Choosing operators to bound an ionization energy: the π electrons of the molecule CC=C(C)Cl with its C3–C4 bond stretched to 2.15 Å

The molecule C₄H₇Cl (SMILES CC=C(C)Cl, with its heavy atoms numbered from the left), with its C3–C4 bond stretched from 1.49 to 2.15 Å. Bond lengths in Å: C2–C3 1.32. We keep 4 electrons in 3 localized RHF/6-31G orbitals, and freeze the other 44. Filled in the mean field: 1 = p(Cl), 2 = π(C2–C3). Empty: 3 = π*(C2–C3).

Let a_p and b_p remove an up and a down electron from orbital p, and E_pq = a_p†a_q + b_p†b_q. Then H = Σ h_pq E_pq + ½ Σ (pq|rs) (E_pq E_rs − δ_qr E_ps) is defined by these rounded integrals, with h_pq = h_qp and (pq|rs) = (qp|rs) = (rs|pq). Any others are set to zero. That can drop small repulsion integrals, apart from their mean field, which we add to h. With that and the rounding, this H is only a model of the active space. Energies are in millihartree.
h11 = −1436, h22 = −1322, h33 = −1001, h12 = −71, h23 = 83
(11|11) = 522, (11|22) = 231, (11|33) = 237, (22|22) = 461, (22|33) = 468, (33|33) = 498
(12|12) = 3, (13|13) = 11, (23|23) = 141
(11|12) = 7, (11|13) = 41, (11|23) = −38, (22|13) = −30, (22|23) = −7, (33|12) = −2, (33|13) = −32, (33|23) = 4
(12|23) = −18, (13|23) = −6

Let E₁ be the lowest energy of this finite-basis H for 4 electrons with total spin 0 (sector 1), and E₂ that for 3 electrons with total spin 1/2 (sector 2), in the same orbitals. To bound E₂ − E₁ we need both energies from both sides. ⟨H⟩ is linear in the moments γ_pq = ⟨E_pq⟩ and Γ(pq|rs) = ⟨E_pq E_rs⟩ − δ_qr γ_ps, the spin-free one- and two-electron reduced density matrices (RDMs). As H is real, we can take the state to be real, with γ_pq = γ_qp and Γ(pq|rs) = Γ(rs|pq) = Γ(qp|sr). Minimizing ⟨H⟩ over all values of the moments that meet a chosen set of necessary conditions is a semidefinite program, and gives a lower bound (the variational 2-RDM method, or bootstrap).

Our operators are the excitations E_pq, the triplet excitations M_pq = √6 b_p†a_q, the singlet pairs S_pq = b_q a_p + b_p a_q, the triplet pairs T_pq = √6 a_q a_p, the hole pairs S† and T†, and c_p = √2 a_p and c†. The square roots only clear fractions. Averaging a state over all directions of its spin leaves γ and Γ unchanged, so we always do so, for trial states too. Then γ and Γ determine the averages of our operators' products. Normal ordering gives
⟨E_pq†E_rs⟩ = δ_pr γ_qs + Γ(qp|rs)
⟨M_pq†M_rs⟩ = 3δ_pr γ_qs − Γ(qp|rs) − 2Γ(qs|rp)
⟨S_pq†S_rs⟩ = Γ(pr|qs) + Γ(ps|qr)
For holes, add 2δ_pq w_rs + 2δ_rs w_pq − δ_ps w_rq − δ_rq w_ps to each Γ(pq|rs), where w = δ − γ.

The N-representability conditions that we impose are:
- Sum rules, two for the number of electrons and one for the total spin: in sector 1, Σ γ_pp = 4, Σ_r Γ(pq|rr) = 3γ_pq and Σ_r Γ(pr|rq) = 0, and in sector 2, Σ γ_pp = 3, Σ_r Γ(pq|rr) = 2γ_pq and Σ Γ(pq|qp) = 0.
- Box bounds: 0 ≤ γ_pp ≤ 2, 0 ≤ Γ(pp|qq) ≤ 4, and any other γ is within ±1 and Γ within ±2.
- ⟨A†A⟩ ≥ 0 for each single operator A above.
- The square O†O has ⟨O†O⟩ ≥ 0 for every real combination O of the operators in a chosen basis, so that their moment matrix ⟨A†B⟩ is positive semidefinite. It has a block for each type of operator, and the constant 1 counts as type E. Complete blocks give the P (S, T), Q (S†, T†) and G (E, M) conditions. With only two holes, as in sector 1, Q alone would already be exact.

This H is small enough to diagonalize, so we do that first. To make a trial state for each sector, we take the main kets of its exact lowest state, and optimize and round their amplitudes. Each trial state, which we don't normalize, gives an upper bound. In its kets, pq creates the singlet pair a_p†b_q† + a_q†b_p†, pp creates a_p†b_p†, and a lone p creates a_p†.
ψ₁ = 50|11 22⟩ − 10|11 33⟩ − |12 33⟩
Its energy is U₁ ≈ −3643.551, and its correlation energy, counted from its first ket, is 29. The orbitals hold 2.00, 1.92 and 0.08 electrons.

ψ₂ = 50|11 2⟩ − 41|22 1⟩ + 7|33 1⟩ − 4|13 2⟩ + 2|11 3⟩ − 2|22 3⟩
Its energy is U₂ ≈ −3267.659. The orbitals hold 1.59, 1.38 and 0.03 electrons. We also solve each sector with complete blocks beforehand, and use those bounds and the exact energies to decide when to stop.

Each sector's gap is its U minus its lower bound, a gain is a rise of that bound, and the window on E₂ − E₁ is the sum of the two gaps. We use one basis for both sectors. We start with the operators that act only within orbitals {2, 3}:
Block E: 1, E22, E23, E32, E33
Block M: M22, M23, M32, M33
Block S: S22, S23, S33
Block S†: S22†, S23†, S33†
Block T: T23
Block T†: T23†
Block c: c2, c3
Block c†: c2†, c3†
The bounds are then −4331 and −4023.

At each step we look for single operators or groups of up to three that would rule out either sector's minimizer, and shortlist them by cheap estimates that use the trial states. We try each candidate by solving both sectors again, and keep the one that narrows the window most per operator. Those that we show or work through are picked afterwards: the winner, the best for each sector alone, and a sample that favours the better ones. We give each with the lowest eigenvalue that its block would have at each sector's minimizer. It can gain only where that is negative. Choices are made before rounding, and ties or very near ties are broken arbitrarily. Gains, losses and computed bounds follow from the rounded gaps, so a very small gain or loss shows as zero. Moments, matrix entries, weights and other diagnostics are each rounded from unrounded values, so they can disagree in the last digits, or show as zero when small. Numbers are computed in floating point unless they are called proved. Proved bounds are rounded outwards, and their differences come from the printed numbers. By the minimizer we mean the optimal moments, taken near their analytic centre if they aren't unique.

The dual solution is a certificate: it writes ⟨H⟩ as the bound plus nonnegative terms, such as weighted squares. A term's slack is its value in ψ, so the slacks add up to the gap and show where the bound, or ψ, falls short. In a tight certificate, an operator's square can therefore have a large weight only if the operator nearly annihilates ψ. A certificate's split into squares isn't unique, so squares that we quote in different places can come from different splits.

Step 1. The gaps are 687 and 755. We try 20 candidates, and show 10.
The minimizer in sector 2 has Γ(13|32) = 2 (−0.01 in ψ₂; coefficient −12 in ⟨H⟩, counting every term with this moment), γ33 = 0.00, Γ(13|31) = 0.00 and Γ(23|32) = 0. For O = E13 − E23,
⟨O†O⟩ = [γ33 + Γ(13|31)] + [γ33 + Γ(23|32)] − 2Γ(13|32) = 0.00 + 0.00 − 4.00 = −4.00, against 0.07 in ψ₂.
add | eigenvalue in sector 1 | in sector 2 | gain in sector 1 | in sector 2
E12 | −3.1 | −3.8 | 219 | 199
E12, E21, E31 | −6.3 | −8.2 | 600 | 585
E13 | −2.9 | −3.8 | 456 | 432
E21 | −3.3 | −4.4 | 309 | 235
M13 | −8.2 | −11 | 463 | 309
M21 | −5.2 | −7.4 | 155 | 186
M31 | −5.1 | −6.2 | 268 | 195
S13 | −5.3 | −6.9 | 140 | 248
T12† | 0 | −1.9 | 0 | 96
c1† | −1.0 | −0.87 | 141 | 110
We keep E13, which moves an electron from π*(C2–C3) to p(Cl). To see why E13 and E32 go together, note that E13|12 33⟩ = −E32|11 22⟩. These kets have amplitudes −1 and 50 in ψ₁, so they cancel in E13 − 0.02 E32. Its square averages to 0 in ψ₁, against 0.00077 for E13 alone. The new certificate in sector 1 has E13 in the square of E13 − 0.36 E22 − 0.024 E32 + 0.71 + …, with weight 250, and its cross terms with E13 supply all of the coefficient −12 of Γ(13|23) in ⟨H⟩.

Step 2. The gaps are 230.6 and 323. We try 18 candidates, and show 7.
Sector 1. Terms with most slack, taking at most one from each block: 51(2 − Γ(12|33)) has 102; 36(2 − Γ(12|32)) has 72; 14(2 − Γ(12|22)) has 28.
Sector 2. Slack in each block or other part of the certificate, leaving out any that rounds to zero: box bounds 287, single operators 3, E 20, S 1, S† 12.
Sector 2. Terms with most slack: 36(2 − Γ(12|32)) has 71; 36(2 − Γ(12|23)) has 71.
Sector 2. The off-diagonal moments that lower the minimizer's energy most, relative to ψ₂, are Γ(13|22) = 1.19 (−0.06 in ψ₂; coefficient −60 in ⟨H⟩), γ12 = 1 (0.48 in ψ₂; coefficient −142 in ⟨H⟩), Γ(12|32) = 2 (0.02 in ψ₂; coefficient −36 in ⟨H⟩) and Γ(12|23) = 2 (0.03 in ψ₂; coefficient −36 in ⟨H⟩).
The minimizer in sector 2 has Γ(12|23) = 2 (0.03 in ψ₂; coefficient −36 in ⟨H⟩), γ13 = 0.68 (−0.08 in ψ₂; coefficient 0 in ⟨H⟩), γ11 = 1, γ33 = 0.23, Γ(12|21) = −1 and Γ(23|32) = −0.11. For O = E21 − E23,
⟨O†O⟩ = [γ11 + Γ(12|21)] + [γ33 + Γ(23|32)] − 2[γ13 + Γ(12|23)] = 0.00 + 0.12 − 5.36 = −5.24, against 0.73 in ψ₂.
add | eigenvalue 1 | eigenvalue 2 | gain 1 | gain 2
E12 | −3.1 | −3.3 | 201.7 | 191
E21 | −3.0 | −4.5 | 194.8 | 220
M12 | −8.7 | −7.5 | 198.6 | 123
M13 | −3.9 | −6.3 | 102.5 | 119
S12 | −1.4 | −4.1 | 18.9 | 114
S13 | −3.4 | −3.4 | 166.1 | 106
T13 | −1.9 | −1.9 | 101.0 | 36
We keep E21, which moves an electron from p(Cl) to π(C2–C3).

Step 3. The gaps are 35.8 and 102.5. We try 19 candidates, and show 8.
Sector 1. Slack by part: box bounds 28.0, single operators 0.1, E 7.3, M 0.3, S† 0.1.
The minimizer in sector 2 has Γ(12|12) = −2 (0.00 in ψ₂; coefficient 3 in ⟨H⟩), γ11 = 1.96, γ22 = 1.01 and Γ(12|21) = −1.00. For O = E12 + 0.8 E21,
⟨O†O⟩ = [γ22 + Γ(12|21)] + 0.64[γ11 + Γ(12|21)] + 1.6Γ(12|12) = 0.01 + 0.61 − 3.20 = −2.58, against 0.78 in ψ₂.
add | eigenvalue 1 | eigenvalue 2 | gain 1 | gain 2
E12 | −2.0 | −2.2 | 13.0 | 62.4
E31 | −1.3 | −1.4 | 22.4 | 22.0
M12 | −0.60 | −1.0 | 6.4 | 6.7
M31 | −0.0093 | −0.20 | 0.4 | 3.4
S11† | −5.3 | −5.0 | 30.0 | 30.9
S12† | −0.22 | −1.9 | 5.3 | 49.9
T13 | −0.043 | −0.060 | 1.0 | 2.3
c1† | −0.014 | −0.55 | 1.0 | 33.5
We keep E12, which moves an electron from π(C2–C3) to p(Cl).

Step 4. The gaps are 22.83 and 40.1. We try 17 candidates, and show 9.
Sector 1. Terms with most slack: 11(2 + Γ(13|13)) has 22.
The minimizer in sector 2 has Γ(13|13) = −2 (0.00 in ψ₂; coefficient 11 in ⟨H⟩). For A = S11† and B = S33†,
⟨A†A⟩ = 4 − 4γ11 + 2Γ(11|11) = 0
⟨A†B⟩ = 2Γ(13|13) = −4, ⟨B†B⟩ = 4 − 4γ33 + 2Γ(33|33) = 3.84
So O = A + 0.6B has ⟨O†O⟩ = −3.4, against 1.4 in ψ₂.
add | eigenvalue 1 | eigenvalue 2 | gain 1 | gain 2
E31 | −1.3 | −1.4 | 22.23 | 27.2
M13, M21 | −0.049 | −0.30 | 0.75 | 5.3
M21 | −0.0026 | −0.00054 | 0.22 | 0.0
M31 | −0.017 | −0.0051 | 0.64 | 0.1
S11 | −2.4 | −3.1 | 21.61 | 28.8
S11† | −2.6 | −2.6 | 21.97 | 29.5
S12† | −0.034 | −0.034 | 0.72 | 0.4
S13† | −0.010 | −0.0057 | 0.42 | 0.2
T13 | 0.0020 | −0.047 | 0.00 | 0.9
We keep S11†, which puts a singlet pair into p(Cl). The new certificate in sector 2 has S11† in the square of S11† − 0.21 S23† + 0.1 S22† + 0.04 S33†, with weight 72, and its cross terms with S11† supply all of the coefficient 11 of Γ(13|13) in ⟨H⟩.

Step 5. The gaps are 0.858 and 10.62. We try 17 candidates, and show 6.
Sector 1. Terms with most slack: the square of E13 − 0.53 E22 − 0.5 E12 + 1.06 + … with weight 154 has 0.41; the square of M22 − 0.69 M23 + 0.14 M32 − 0.09 M33 with weight 69 has 0.25.
The minimizer in sector 2 has Γ(13|23) = 0.08 (−0.08 in ψ₂; coefficient −12 in ⟨H⟩), Γ(23|23) = −0.22 (−0.13 in ψ₂; coefficient 141 in ⟨H⟩), Γ(11|22) = 1.95, Γ(12|21) = −1.00, Γ(12|22) = 0.47, Γ(22|22) = 0.79 and Γ(33|33) = 0.06. For O = S33 − 0.6 S12 + 0.5 S22,
⟨O†O⟩ = 2Γ(33|33) + 0.36[Γ(11|22) + Γ(12|21)] + 0.5Γ(22|22) − 2.4Γ(13|23) + 2Γ(23|23) − 1.2Γ(12|22) = 0.12 + 0.34 + 0.40 − 0.19 − 0.44 − 0.56 = −0.33, against 0.15 in ψ₂.
add | eigenvalue 1 | eigenvalue 2 | gain 1 | gain 2
E31 | −0.0052 | −0.021 | 0.658 | 2.12
M13 | −0.048 | −0.16 | 0.602 | 1.62
M31 | −0.015 | −0.086 | 0.570 | 1.90
S12 | −0.020 | −0.21 | 0.500 | 2.53
S12† | −0.034 | −0.050 | 0.672 | 0.61
T13 | 0.0014 | −0.0017 | 0.000 | 0.01
We keep S12, which takes a singlet pair from p(Cl) and π(C2–C3). The new certificate in sector 2 has S12 in the square of S23 + 0.45 S33 + 0.18 S22 − 0.08 S12, with weight 153, and its cross terms with S12 supply −24 of the coefficient −60 of Γ(13|22) in ⟨H⟩.

Step 6. The gaps are 0.358 and 8.09. We try 13 candidates, and show 7.
Sector 1. Terms with most slack: the square of E12 − 0.76 E13 + 0.39 E22 − 0.77 + … with weight 131 has 0.15; the square of S11† + 0.36 S23† + 0.11 S22† + 0.04 S33† with weight 89 has 0.12.
The minimizer in sector 2 has Γ(11|11) = 1.11 (1.17 in ψ₂) and Γ(11|12) = 0.463 (0.482 in ψ₂; coefficient 14 in ⟨H⟩). For A = S12†, B = S11† and C = S23†,
⟨A†A⟩ = 2 − γ11 − γ22 + Γ(11|22) + Γ(12|21) = 0
⟨A†B⟩ = −2γ12 + 2Γ(11|12) = −0.018, ⟨B†B⟩ = 4 − 4γ11 + 2Γ(11|11) = 0.03
⟨A†C⟩ = −γ13 + Γ(12|23) + Γ(13|22) = 0.11, ⟨B†C⟩ = 2Γ(12|13) = 0.11, ⟨C†C⟩ = 2 − γ22 − γ33 + Γ(22|33) + Γ(23|32) = 0.55
So O = A + 0.7B − 0.3C has ⟨O†O⟩ = −0.073, against 0.026 in ψ₂.
add | eigenvalue 1 | eigenvalue 2 | gain 1 | gain 2
M12 | −0.0053 | −0.00042 | 0.078 | 0.01
M13 | −0.025 | −0.15 | 0.103 | 2.76
M21 | −0.0025 | −0.013 | 0.066 | 0.26
S11 | −0.0010 | −0.043 | 0.057 | 0.81
S13 | −0.0021 | −0.091 | 0.056 | 3.06
S12† | −0.014 | −0.064 | 0.172 | 1.12
S13† | −0.0045 | −0.034 | 0.170 | 0.53
We keep S13, which takes a singlet pair from p(Cl) and π*(C2–C3). Since S13 takes an electron from the nearly empty π*(C2–C3), it nearly annihilates ψ₂, and its square averages to only 0.027 there. The new certificate in sector 2 has S13 in the square of S23 + 0.5 S33 − 0.25 S13 + 0.2 S22 + …, with weight 166, and its cross terms with S13 supply −34 of the coefficient −36 of Γ(12|32) in ⟨H⟩.

Step 7. The gaps are 0.302 and 5.03. We try 13 candidates, and show 6.
Sector 2. Slack by part: single operators 0.4, E 1.9, M 0.7, S 0.5, S† 1.5.
The minimizer in sector 2 has γ13 = −0.155 (−0.08 in ψ₂; coefficient 0 in ⟨H⟩), Γ(33|33) = 0.036 (0.023 in ψ₂), γ11 = 1.57, γ33 = 0.038, Γ(11|33) = 0.03, Γ(13|31) = 0.03 and Γ(13|33) = 0.001. For O = M33 + 0.1 M31,
⟨O†O⟩ = [3γ33 − 3Γ(33|33)] + 0.01[3γ11 − 2Γ(11|33) − Γ(13|31)] + 0.2[3γ13 − 3Γ(13|33)] = 0.006 + 0.046 − 0.094 = −0.042, against 0.030 in ψ₂.
add | eigenvalue 1 | eigenvalue 2 | gain 1 | gain 2
E11, E31 | −0.0015 | −0.013 | 0.124 | 0.61
E31 | −0.0010 | −0.011 | 0.124 | 0.61
M12 | −0.0026 | −0.0070 | 0.024 | 0.16
M13, M21 | −0.013 | −0.054 | 0.074 | 1.68
M31 | −0.00083 | −0.048 | 0.059 | 1.28
T13 | 0.0025 | −0.0013 | 0.000 | 0.01
We keep M31, which moves an electron from p(Cl) to π*(C2–C3) and flips its spin.

Step 8. The gaps are 0.243 and 3.75. We try 14 candidates, and show 6.
The minimizer in sector 2 has γ22 = 1.395 (1.382 in ψ₂) and Γ(12|32) = 0.011 (0.022 in ψ₂; coefficient −36 in ⟨H⟩). For A = S13†, B = S23† and C = S22†,
⟨A†A⟩ = 2 − γ11 − γ33 + Γ(11|33) + Γ(13|31) = 0.432
⟨A†B⟩ = −γ12 + Γ(12|33) + Γ(13|32) = −0.4894, ⟨B†B⟩ = 2 − γ22 − γ33 + Γ(22|33) + Γ(23|32) = 0.571
⟨A†C⟩ = 2Γ(12|32) = 0.0214, ⟨B†C⟩ = −2γ23 + 2Γ(22|23) = −0.055, ⟨C†C⟩ = 4 − 4γ22 + 2Γ(22|22) = 0.031
So O = A + 0.9B + 0.8C has ⟨O†O⟩ = −0.012, against 0.031 in ψ₂.
add | eigenvalue 1 | eigenvalue 2 | gain 1 | gain 2
E31 | −0.00060 | −0.0077 | 0.067 | 0.54
M12, M13, M21 | −0.011 | −0.034 | 0.086 | 0.87
M13 | −0.010 | −0.0037 | 0.075 | 0.05
M13, M21 | −0.011 | −0.026 | 0.085 | 0.50
M21 | −0.00092 | −0.0041 | 0.044 | 0.03
S13† | −0.0024 | −0.0069 | 0.083 | 0.12
We keep E31, which moves an electron from p(Cl) to π*(C2–C3). The new certificate in sector 2 has E31 in the square of E22 − 0.91 E13 − 0.08 E31 − 1.27 + …, with weight 49, and its cross terms with E31 supply 6.7 of the coefficient 11 of Γ(13|13) in ⟨H⟩.

Step 9. The gaps are 0.176 and 3.21. We try 12 candidates, and show 6.
The minimizer in sector 2 has Γ(12|22) = 0.4827 (0.478 in ψ₂; coefficient 0 in ⟨H⟩), Γ(11|11) = 1.150 (1.173 in ψ₂), Γ(11|12) = 0.4859 (0.482 in ψ₂; coefficient 14 in ⟨H⟩), Γ(11|22) = 1.9685, Γ(12|12) = 0.0000, Γ(12|21) = −0.9758 and Γ(22|22) = 0.7916. For O = S12 − 0.6 S22 − 0.42 S11,
⟨O†O⟩ = [Γ(11|22) + Γ(12|21)] + 0.72Γ(22|22) + 0.3528Γ(11|11) − 2.4Γ(12|22) − 1.68Γ(11|12) + 1.008Γ(12|12) = 0.9927 + 0.5700 + 0.4057 − 1.1585 − 0.8163 + 0.0000 = −0.0064, against 0.0056 in ψ₂.
add | eigenvalue 1 | eigenvalue 2 | gain 1 | gain 2
M11, M12, M13 | −0.0033 | −0.020 | 0.019 | 0.57
M12, M13, M21 | −0.0037 | −0.022 | 0.019 | 0.59
M13, M21 | −0.0037 | −0.013 | 0.018 | 0.18
S11 | −0.00012 | −0.017 | 0.004 | 0.23
S13† | −0.00069 | −0.0076 | 0.017 | 0.18
T13† | 0 | −0.0060 | 0.000 | 0.01
We keep S11, which takes a singlet pair from p(Cl). Note that S12|22 1⟩ = −0.5 S11|11 2⟩. These kets have amplitudes −41 and 50 in ψ₂, so they cancel in S12 − 0.41 S11. Its square averages to 0.59 in ψ₂, against 1.0 for S12 alone. The new certificate in sector 2 has S11 in the square of S23 + 0.94 S13 − 0.88 S12 + 0.45 S11 + …, with weight 14, and its cross terms with S11 supply 24 of the coefficient 82 of Γ(11|13) in ⟨H⟩.

Step 10. The gaps are 0.172 and 2.983. We try 10 candidates, and show 6.
Sector 2. Terms with most slack: the square of M33 + 0.07 M31 + 0.07 M23 − 0.03 M32 + … with weight 52 has 1.0; the square of S13 − 0.63 S23 − 0.3 S12 + 0.27 S11 + … with weight 25 has 0.6.
The minimizer in sector 2 has γ13 = −0.109 (−0.078 in ψ₂; coefficient 0 in ⟨H⟩) and Γ(12|23) = 0.07 (0.03 in ψ₂; coefficient −36 in ⟨H⟩). For A = M23, B = M13, C = M21 and D = M32,
⟨A†A⟩ = 3γ33 − 2Γ(22|33) − Γ(23|32) = 0.087
⟨A†B⟩ = −2Γ(12|33) − Γ(13|32) = 0.017, ⟨B†B⟩ = 3γ33 − 2Γ(11|33) − Γ(13|31) = 0.047
⟨A†C⟩ = 3γ13 − Γ(12|23) − 2Γ(13|22) = −0.246, ⟨B†C⟩ = −3Γ(12|13) = −0.106, ⟨C†C⟩ = 3γ11 − 2Γ(11|22) − Γ(12|21) = 1.77
⟨A†D⟩ = −3Γ(23|23) = 0.448, ⟨B†D⟩ = −3Γ(13|23) = 0.290, ⟨C†D⟩ = −3Γ(12|32) = −0.03, ⟨D†D⟩ = 3γ22 − 2Γ(22|33) − Γ(23|32) = 4.15
So O = A + 0.8B + 0.2C − 0.16D has ⟨O†O⟩ = −0.027, against 0.024 in ψ₂.
add | eigenvalue 1 | eigenvalue 2 | gain 1 | gain 2
M11 | 0 | −0.00018 | 0.000 | 0.002
M11, M13 | −0.0018 | −0.013 | 0.011 | 0.387
M12 | −0.00052 | −0.000022 | 0.007 | 0.001
M13, M21 | −0.0022 | −0.018 | 0.014 | 0.557
M21 | −0.00017 | −0.0027 | 0.008 | 0.012
S13† | −0.00047 | −0.0015 | 0.013 | 0.031
We keep M13 and M21.

Step 11. The gaps are 0.158 and 2.426. We try 6 candidates.
The minimizer in sector 2 has Γ(11|13) = −0.117 (−0.097 in ψ₂; coefficient 82 in ⟨H⟩). For A = S11†, B = S13† and C = S23†,
⟨A†A⟩ = 4 − 4γ11 + 2Γ(11|11) = 0.005
⟨A†B⟩ = −2γ13 + 2Γ(11|13) = −0.0506, ⟨B†B⟩ = 2 − γ11 − γ33 + Γ(11|33) + Γ(13|31) = 0.402
⟨A†C⟩ = 2Γ(12|13) = 0.051, ⟨B†C⟩ = −γ12 + Γ(12|33) + Γ(13|32) = −0.483, ⟨C†C⟩ = 2 − γ22 − γ33 + Γ(22|33) + Γ(23|32) = 0.587
So O = A + 0.6B + 0.4C has ⟨O†O⟩ = −0.0081, against 0.0039 in ψ₂.
add | eigenvalue 1 | eigenvalue 2 | gain 1 | gain 2
M11 | 0 | −0.0037 | 0.000 | 0.047
M11, M12 | −0.00022 | −0.026 | 0.001 | 0.258
M12 | −0.00016 | −0.0076 | 0.001 | 0.100
S12† | −0.00016 | −0.0077 | 0.001 | 0.120
S13† | −0.000003 | −0.0086 | 0.000 | 0.442
T13† | 0 | −0.0071 | 0.000 | 0.086
We keep S13†, which puts a singlet pair into p(Cl) and π*(C2–C3). The operator S13† + 0.8 S23† puts an electron into the combination of orbitals φ1 + 0.8φ2 (where φ_p is orbital p), which already holds 1.97 electrons. So its square averages to only 0.010 in ψ₂, against 0.41 for S13† alone. The new certificate in sector 2 has S13† in the square of S13† + 0.73 S23† + 0.6 S11† − 0.46 S22† + …, with weight 32, and its cross terms with S13† supply −47 of the coefficient −142 of γ12 in ⟨H⟩.

With 12 operators added, the gaps are 0.158 and 1.984. We stop here, because little is left to gain in this way. Complete blocks would leave 0.157 and 1.603.

The sum-of-squares certificate for the conditions that we chose, rounded to rational numbers and verified in exact arithmetic, proves E₁ ≥ −3643.710. These are some of its main squares:
weight | operator | slack
243 | S23† + 0.21 S13† − 0.1 S22† + … | 0.017
196 | E13 − 0.4 E12 − 0.14 E23 − 0.19 + … | 0.052
105 | M23 + 0.26 M13 − 0.2 M32 + 0.09 M33 + … | 0.002
17 | S22† − 0.55 S13† + 0.2 S33† | 0.0003
Since S23† puts an electron into the nearly full π(C2–C3), it nearly annihilates ψ₁, and its square averages to about 0 there.

The sum-of-squares certificate for the conditions that we chose, rounded to rational numbers and verified in exact arithmetic, proves E₂ ≥ −3269.643. These are some of its main squares:
weight | operator | slack
67 | M23 + 0.6 M13 + 0.52 M33 − 0.15 M32 + … | 0.96
29 | S13† + 0.78 S23† − 0.48 S22† − 0.09 S33† | 0.05
24 | S33 + 0.36 S22 − 0.28 S12 + 0.23 S13 + … | 0.11
12 | S12 − 0.63 S22 − 0.44 S11 − 0.35 S13 | 0.16
The operator S23† + 1.2 S13† puts an electron into the combination of orbitals φ2 + 1.2φ1, which already holds 1.97 electrons. So its square averages to only 0.014 in ψ₂, against 0.59 for S23† alone.

With the trial states, we have proved −3643.710 ≤ E₁ ≤ −3643.551 and −3269.643 ≤ E₂ ≤ −3267.658, and so 373.908 ≤ E₂ − E₁ ≤ 376.052. In particular, sector 1 is the lower. This holds for this rounded H, and is not a bound for the real molecule. Our earlier diagonalization gave E₂ − E₁ ≈ 375.925.